Bounds on ground-state correlations in the spinless model with two repulsions on the triangular lattice at n = 5/6

Spinless fermions move on an infinite two-dimensional lattice. The bond vectors, in the lattice basis, are of two types:
  α: (1,0), (0,1), (1,1), with t = 1, V = 3
  β (farther pairs): (1,−1), (2,1), (1,2), with t = 0, V = 1.5
Each site has twelve bonds.

  H = Σ_bonds [−t T_ij + V n_i n_j],

with T_ij = c†_i c_j + h.c. and n_i = c†_i c_i. There are n = 5/6 fermions per site, and e is the ground-state energy per site. What can be proved about ⟨n(01) n(10)⟩ and ⟨T(00,01)⟩ and about other local means, in any ground state averaged over the translations and point symmetries of H? Sites are named by position, so 10 is the site at (1,0).

Bounds and proved ranges are rounded outwards (lower ends down, upper ends up), and a tiny safety margin can shift even round values. Percentages and ratios come from the printed numbers.

The state's expectation values (moments) have the given density, and obey four more kinds of constraint. Minimizing and maximizing a mean over all symmetric moments that do so is a semidefinite program, whose dual certifies the range.

Positivity: ⟨O†O⟩ ≥ 0 for every O on one bond, and for all linear combinations of the following. Operators are taken from windows: those of radius 0 to 2, counted in bonds, around the sites 00 01 02 10 11 12 21 22 hold 8, 34 and 78 sites. The largest supplies c_i. That of radius 0 supplies n_i; c†_i c_j; c_i c_j; ñ_i c_j; ñ_i c_l. Here a pair i, j is a bond; l is two bonds from i; ñ_i = n_i − ½. Adjoints are included. Positivity is also imposed for all O on the sites 00 01 10 11 12 21 22. These involve 531 moments and give e ≥ 8.639.

Energy: a ground state lies below every trial state. Uncorrelated sites, filled at random, have energy 9.375. A Hartree–Fock state in a doubled cell (densities that differ by up to 0.28 on equivalent sites) gives e ≤ 8.823. Separate strips holding 3/4 of the bonds, in matrix-product states of bond dimension 120, give e ≤ 8.803. So the moments' energy is held below 8.803.

Stationarity: ⟨[H, O]⟩ = 0 for every number-conserving O. A search among O of low degree gave no independent equations with no new moments.

Stability: the state is a ground state of H − μN for some chemical potential μ, so ⟨O†[H − μN, O]⟩ ≥ 0. This is imposed for linear combinations of one-site operators from the window of radius 0. Since μ is unknown, they have to conserve N. For Hermitian O it is the sum rule ⟨[O, [H, O]]⟩ ≥ 0:
  O = n(00) gives 6⟨T(00,01)⟩ ≥ 0.

The table has the proved ranges as constraints are added, and then as some are weakened again.
constraints | ⟨n(01) n(10)⟩ | ⟨T(00,01)⟩ | seconds
single bonds and energy | 0.6666 to 0.8334 | 0.065 to 0.334 | <0.1
positivity and energy | 0.6666 to 0.7104 | 0.065 to 0.147 | 9
+ stationarity | 0.6666 to 0.7104 | 0.065 to 0.147 | 9
+ stability | 0.6666 to 0.7104 | 0.065 to 0.147 | 9
all four, with the mean-field ceiling 8.823 | 0.6666 to 0.7136 | 0.058 to 0.147 | 9
no energy ceiling | 0.6666 to 0.8334 | −0.001 to 0.147 | 7
no energy ceiling and no stability | 0.6666 to 0.8334 | −0.247 to 0.147 | 7
For ⟨n(01) n(10)⟩, stationarity leaves the range as it is. With no ceiling it is 3.8 times as wide. For ⟨T(00,01)⟩, stationarity leaves the range as it is. With no ceiling it is 1.8 times as wide, and there stability cuts 62% of the range.

With all constraints, the proved ranges are these, beside uncertified values.
mean | bonds apart | proved range | best trial state | mean field
⟨T(00,01)⟩ | 1 | 0.065 to 0.147 | 0.110 | 0.120
⟨T(01,10)⟩ | 1 | −0.222 to 0.099 | −0.073 | −0.089
⟨T(02,10)⟩ | 2 | −0.109 to 0.105 | 0.021 | 0.040
⟨T(00,02)⟩ | 2 | −0.203 to 0.134 | −0.011 | −0.017
⟨n(01) n(10)⟩ | 1 | 0.6666 to 0.7104 | 0.6832 | 0.6858
⟨n(00) n(01)⟩ | 1 | 0.666 to 0.693 | 0.673 | 0.677
⟨n(02) n(10)⟩ | 2 | 0.666 to 0.760 | 0.689 | 0.687
⟨n(00) n(02)⟩ | 2 | 0.666 to 0.802 | 0.714 | 0.711

The ranges exclude none of the mean-field values. The energy itself is known to 29% of the 0.572 gained over the uncorrelated sites: 8.639 ≤ e ≤ 8.803.